The order of the low levels of CH₃⁷⁺ (line with spacings R, 3R/2 and R, R = 1 bohr)

Two electrons move in the continuum around fixed nuclei: H(1), C, H(2) and H(3) lie on a line in that order, with spacings R, 3R/2 and R, where R = 1. In atomic units Ĥ = h₁ + h₂ + 1/r₁₂, with h = −∇²/2 − 1/r_H(1) − 6/r_C − 1/r_H(2) − 1/r_H(3). Energies omit the nuclear repulsion, 1/1 + 6/1 + 6/1.5 + 1/2.5 + 6/2.5 + 1/3.5 ≈ 14.086. The point group is C∞v, of whose rotations about the z axis only multiples of 45° are used to sort the states. Levels are numbered 1¹Σ⁺, 2¹Σ⁺, … in each sector. How much of their order can be proved?

Bounds are rounded outwards (lower ones down, upper ones up). Gaps come from the printed numbers.

The states of h below −2.83 are counted by the eigenvalues above 1 of its Birman–Schwinger kernel. Expanding that in 1540 Sturmians, with a bound on the rest, shows that eigenvalue number 16 is at most 0.965, so there are only 15: 7×σ + 3×π + δ. Gaussian orbitals |i⟩ approximate those, and 7×σ + 3×π + δ more allow for correlation. Bounds on their residuals prove h ≥ Σ eᵢ|i⟩⟨i| − 2.83(1 − P), where P projects on all 30. These are the main ones used below, with their radius about the centre of charge, their mean inverse distance from each kind of centre (which shows where they sit) and their e:

orbital | √⟨r²⟩ | ⟨1/r_H(1)⟩ | ⟨1/r_C⟩ | ⟨1/r_H(2)⟩ | ⟨1/r_H(3)⟩ | e
1σ | 0.442 | 1.00 | 6.00 | 0.67 | 0.40 | −20.072
2σ | 1.07 | 1.52 | 1.50 | 0.64 | 0.38 | −6.916
3σ | 1.02 | 0.78 | 1.48 | 0.91 | 0.48 | −6.540
1π | 0.932 | 0.87 | 1.55 | 0.62 | 0.39 | −6.368
4σ | 1.6 | 0.51 | 0.79 | 1.42 | 0.99 | −4.590
5σ | 1.7 | 1.04 | 0.85 | 0.57 | 0.46 | −3.779
2π | 1.6 | 0.64 | 0.76 | 0.73 | 0.49 | −3.756

Without repulsion a configuration has its bare energy, the sum of its e. A state with an electron outside P is only known to lie above −20.072 − 2.83 = −22.902, a ceiling on every bound from these orbitals. Bazley's projection restores part of the repulsion: by Cauchy–Schwarz, 1/r₁₂ is at least the operator that is (Q r₁₂ Q)⁻¹ on a set Q of configurations and 0 elsewhere, so that replacement lowers every level. Here Q holds all 900 products, and the true Ĥ in the same space gives upper bounds (12 s). Each gap is relative to the level's distance below the one-electron ion at −20.067.

level | leading configuration (uncertified) | its bare energy | lower | upper | gap
1¹Σ⁺ | (1σ)² 99% | −20.072 − 20.072 = −40.144 | −36.799 | −36.531 | 1.6%
1³Σ⁺ | 1σ 2σ 98% | −20.072 − 6.916 = −26.988 | −25.727 | −25.710 | 0.30%
2¹Σ⁺ | 1σ 2σ 94% | −20.072 − 6.916 = −26.988 | −25.611 | −25.572 | 0.71%
2³Σ⁺ | 1σ 3σ 97% | −20.072 − 6.540 = −26.612 | −25.536 | −25.523 | 0.24%
3¹Σ⁺ | 1σ 3σ 93% | −20.072 − 6.540 = −26.612 | −25.380 | −25.333 | 0.89%
1³Π | 1σ 1π 98% | −20.072 − 6.368 = −26.440 | −25.123 | −25.103 | 0.40%
1¹Π | 1σ 1π 96% | −20.072 − 6.368 = −26.440 | −24.999 | −24.953 | 0.94%
3³Σ⁺ | 1σ 4σ 96% | −20.072 − 4.590 = −24.662 | −23.957 | −23.938 | 0.49%
4¹Σ⁺ | 1σ 4σ 93% | −20.072 − 4.590 = −24.662 | −23.910 | −23.877 | 0.87%
2³Π | 1σ 2π 99% | −20.072 − 3.756 = −23.828 | −23.132 | −23.082 | 1.7%
2¹Π | 1σ 2π 99% | −20.072 − 3.756 = −23.828 | −23.126 | −23.072 | 1.8%
4³Σ⁺ | 1σ 5σ 95% | −20.072 − 3.779 = −23.851 | −23.100 | −23.057 | 1.4%
5¹Σ⁺ | 1σ 5σ 92% | −20.072 − 3.779 = −23.851 | −23.083 | −23.033 | 1.7%

The same calculation puts every other level at −22.902 or above, so exactly 5·1 + 2·2 + 4·3 + 2·6 = 33 states lie lower, counting each level's spin and spatial degeneracy. The proved order is 1¹Σ⁺ < 1³Σ⁺ < 2¹Σ⁺ < 2³Σ⁺ < 3¹Σ⁺ < 1³Π < 1¹Π < 3³Σ⁺ < 4¹Σ⁺ < {2³Π, 2¹Π, 4³Σ⁺, 5¹Σ⁺}, with overlapping enclosures in braces.

Separate Temple–Lehmann bounds with correlated Gaussians narrow 1¹Σ⁺ to [−36.5411949, −36.5411811], 1³Σ⁺ to [−25.7130, −25.7116], 2¹Σ⁺ to [−25.5757, −25.5744], 2³Σ⁺ to [−25.5263, −25.5250], 3¹Σ⁺ to [−25.3373, −25.3359] and 1³Π to [−25.105713, −25.105242].

Where one configuration makes up at least half of both a triplet and a singlet of the same symmetry, the best of these enclosures test Hund's rule. The means are those of the pure configuration in each spin:

configuration | levels | ⟨r₁₂⟩ | ⟨1/r₁₂⟩ | singlet − triplet | lower level
1σ 2σ | 1³Σ⁺, 2¹Σ⁺ | 0.899, 0.856 | 1.33, 1.54 | [0.1359, 0.1386] | triplet
1σ 3σ | 2³Σ⁺, 3¹Σ⁺ | 1.04, 1.02 | 1.13, 1.39 | [0.1877, 0.1904] | triplet
1σ 1π | 1³Π, 1¹Π | 0.864, 0.816 | 1.40, 1.62 | [0.106242, 0.152713] | triplet
1σ 4σ | 3³Σ⁺, 4¹Σ⁺ | 1.70, 1.70 | 0.728, 0.785 | [0.028, 0.080] | triplet
1σ 2π | 2³Π, 2¹Π | 1.56, 1.56 | 0.753, 0.762 | [−0.044, 0.060] | undecided
1σ 5σ | 4³Σ⁺, 5¹Σ⁺ | 1.56, 1.56 | 0.815, 0.861 | [−0.026, 0.067] | undecided